Ground state of 23 particles with the inverse-cube repulsion 1/r³ in a 3D quartic trap

23 identical classical particles move in 3 dimensions, each with the energy U = ρ⁴/4 at distance ρ from the centre. Each of the 253 pairs adds v = 1/r³, with r the straight-line distance. Enclose the lowest energy E₀ over all configurations.

Bounds are rounded outwards (lower ones down, upper ones up). Gaps come from the printed bounds, and shares of the gap are rounded so that they add up.

The tangent in r² at r = 2.03 gives v ≥ 0.29884 − 0.043513r² (rounded outwards). As Σ_pairs r² ≤ 23 Σρ², each particle is left with U − 1.000799ρ² ≥ −1.0016, and E₀ ≥ 52.5.

The best of 600 numerical descents (point group Td), with its particles grouped by ρ, and with distances and energies from the unrounded positions:
particles | ρ | nearest r | ΣU | Σv within
1 | 0 | 1.582 | 0 | 0
22 | 1.58 to 1.6 | 1.18 to 1.23 | 35.514 | 41.919
Pairs between rows add 5.433. The total, verified and rounded up, gives E₀ ≤ 82.87.

Let K(x, x′) = Σ_m K_m(ρ, ρ′) P_m(cos γ), with Legendre polynomials of the angle γ at the centre. If each K_m is a positive semidefinite form in a few functions of ρ, then Σ_ij K, with i = j included, is a sum of squares. Subtracting it and sharing the one-body terms among the pairs gives E₀ ≥ 253 min [v − 2K(x, x′) + W(x) + W(x′)] with W = [U − K(x, x)]/22. With functions adapted to the trial configuration above, a semidefinite program picks K at sampled positions, and the minimum is then bounded rigorously on small cells, and far out by the growth of U. Its dual, the relaxed optimum, is a pair distribution that no configuration need have. The table gives its (uncertified) particle count and mean ρ in zones cut midway between the rows above. Gaps are relative to 23a|v′(a)| = 42.0, with a = 1.18 the median nearest distance.
functions for m = 0, 1, … | relaxed optimum | lower bound | gap | seconds
3 1 1 1 | 0.85 at 0.62, 22.15 at 1.44 | 68.2 | 35% | 5.5
4 2 2 1 1 1 | 0.01 at 0.44, 22.99 at 1.49 | 78.50 | 10% | 5.8
5 3 2 2 2 1 1 | 1.48 at 0.43, 21.52 at 1.59 | 81.69 | 2.8% | 8.2
6 4 3 3 2 2 2 1 1 1 | 1.01 at 0.02, 21.99 at 1.59 | 82.40 | 1.1% | 7.1
6 5 4 4 3 3 2 2 2 1 1 1 1 | 1.02 at 0.07, 21.98 at 1.59 | 82.45 | 1.0% | 11

A harmonic costs nothing on a thin shell where its own sum vanishes. On the trial's largest row, the unrounded angles give Σ_ij P_m(cos γ) = 0, 0, 0.11, 0.05, 0, 0.06, 9.05, 82.36, 63.14, 2, 3.26, 10.56 for m = 1 to 12. Of the best kernel's gap of 0.42 (with shares from unrounded values), 31% is the trial's Σ_ij K, led by m = 7 (18%) and m = 3 (7%). Passing from sampled positions to whole cells loses 11%, and the rest is pairs above the minimum.

The number n of particles with ρ < 0.8125 is 1 in the trial and 1.02 in the best kernel's relaxed optimum. Once n is fixed, pairs with two, one or no particles there can have separate minima. For n = 1 a new kernel gives 22 × 0.32482 + 231 × 0.32613 ≥ 82.48. One more kernel is made for n = 0 and one for n = 2 to 23 together (32 s in all), and each n takes the best bound from any kernel, the earlier ones included:
n | E, at least
0 | 83.48
1 | 82.48
2 | 82.80
3 | 83.36
4 to 23 | 83.98
Bounds above 82.87 rule out all but n = 1 and 2 for a ground state. In all, 82.48 ≤ E₀ ≤ 82.87, a gap of 0.93% against the tangent's 72%.